Bounds on the spin states of a square of two-orbital ions with six electrons

The cluster has eight orbitals and six electrons, with model parameters in eV:
- ions A, B, C and D: orbitals a and b at ε = 0, with a raised by 1; U = 1.5, J = 0.3
Each atom has Σ εᵢnᵢ + U Σ nᵢ↑nᵢ↓, plus Kanamori's (U − 5J/2)nᵢnⱼ − 2J Sᵢ·Sⱼ + J(c†ᵢ↑c†ᵢ↓cⱼ↓cⱼ↑ + h.c.) for each pair of its orbitals. The hopping −t Σσ (c†ᵢσ cⱼσ + h.c.) has t = 1 for A(a)–B(a), B(a)–C(a), C(a)–D(a) and A(a)–D(a).

E(S) is this finite model's lowest energy with total spin S, measured from 2.91 eV, the rounded minimum without hopping. Which spin is lowest, and how much of the Hilbert space does a proof need?

Bounds are rounded outwards (lower ones down, upper ones up). Differences and percentages come from the printed numbers.

Write n(s) for an atom with n electrons and spin s. The atomic multiplets used below are
- A, B, C and D: 1(1/2) at 0; 2(1) at 1.6; 2(0) at 2.2; 3(1/2) at 5

Sort the states of spin S into classes by the multiplet on each atom, merging classes that differ by a symmetry of the bond pattern. If a state's parts have lengths xₖ, then ⟨H⟩ ≥ Σ fₖxₖ² − 2Σ τₖₗxₖxₗ, where fₖ is class k's atomic energy and τₖₗ, for l < k, is the norm of the hopping between two classes. So this comparison matrix's lowest eigenvalue bounds E(S) from below. H also conserves the parity of the electron count in each of {A(a), B(a), C(a), D(a)}, A(b), B(b), C(b) and D(b), so each parity sector can have its own matrix, and E(S) is at least the least of their bounds. Numerically a lowest state lies in (even, odd, odd, odd, odd) for S = 0 and 1. There the matrix has seven classes for S = 0 and seven classes for S = 1.

class | A B C D | f | τ to earlier rows, S = 0 | τ to earlier rows, S = 1 | x² at the bound, S = 0 | true weight
1 | 2(1) 1(1/2) 2(1) 1(1/2) | 0.29 | – | – | 0.179 | 0.294
2 | 2(1) 2(1) 1(1/2) 1(1/2) | 0.29 | 2.45 to 1 | 2.33 to 1 | 0.308 | 0.381
3 | 2(1) 1(1/2) 2(0) 1(1/2) | 0.89 | 1.73 to 2 | 1.58 to 2 | 0.140 | <10⁻⁵
4 | 2(1) 2(0) 1(1/2) 1(1/2) | 0.89 | 1.41 to 1, 1.41 to 3 | 1.58 to 1, 1.78 to 3 | 0.159 | 0.136
5 | 2(0) 1(1/2) 2(0) 1(1/2) | 1.49 | 1.73 to 4 | 1.73 to 4 | 0.031 | 0.029
6 | 2(0) 2(0) 1(1/2) 1(1/2) | 1.49 | 1.73 to 3, 1.41 to 5 | 1.41 to 3, 1.00 to 5 | 0.054 | 0.012
7 | 3(1/2) 1(1/2) 1(1/2) 1(1/2) | 2.09 | 2.35 to 2, 1.73 to 4, 1.22 to 6 | 2.28 to 2, 1.85 to 4, 1.22 to 6 | 0.129 | 0.148

With their entries unrounded, the matrices' lowest eigenvalues are at least −4.261 and −4.251. Next, keep all states below a cut in f. Alone they give an upper bound. Keeping their coupling to the rest, whose own block is replaced by floors from its comparison matrix, gives a lower bound. For S = 0 the cuts keep 54 and 414 of 1176 states. The last row is a verified diagonalization, and the others took 16 s in all.

method | E(0) | E(1)
classes by charge alone | ≥ −6.594 | ≥ −6.353
classes by multiplet | ≥ −4.261 | ≥ −4.251
classes by multiplet and parity | ≥ −4.261 | ≥ −4.251
cut at 1 eV | [−3.945, −2.320] | [−4.150, −2.313]
cut at 3 eV | [−3.182, −3.181] | [−3.167, −3.166]
all states | [−3.1812, −3.1811] | [−3.1662, −3.1661]

For S = 0 the multiplet bound in the sector shown misses the last row's upper end by 1.0799 eV, or 34% of |E(0)|, which measures the gain from hopping. Making the true state's couplings between classes all negative changes nothing, so the slack comes from its parts not attaining the norms and floors. The ground state is a singlet, as the same diagonalization puts the spins not shown at or above −3.15 eV, and the triplet is 14.9 to 15.1 meV higher. Given its upper bound, the rows down to the cut at 3 eV already exclude the other spin shown.

With every hopping scaled, the bound by multiplet and parity and a Lanczos vector give these brackets.

factor | E(0) | E(1) | width/|E(0)|
0.25 | [−0.602, −0.430] | [−0.591, −0.410] | 40%
0.5 | [−1.766, −1.294] | [−1.757, −1.273] | 36%
1.5 | [−6.807, −5.135] | [−7.312, −5.124] | 33%
2 | [−9.711, −7.111] | [−10.550, −7.102] | 37%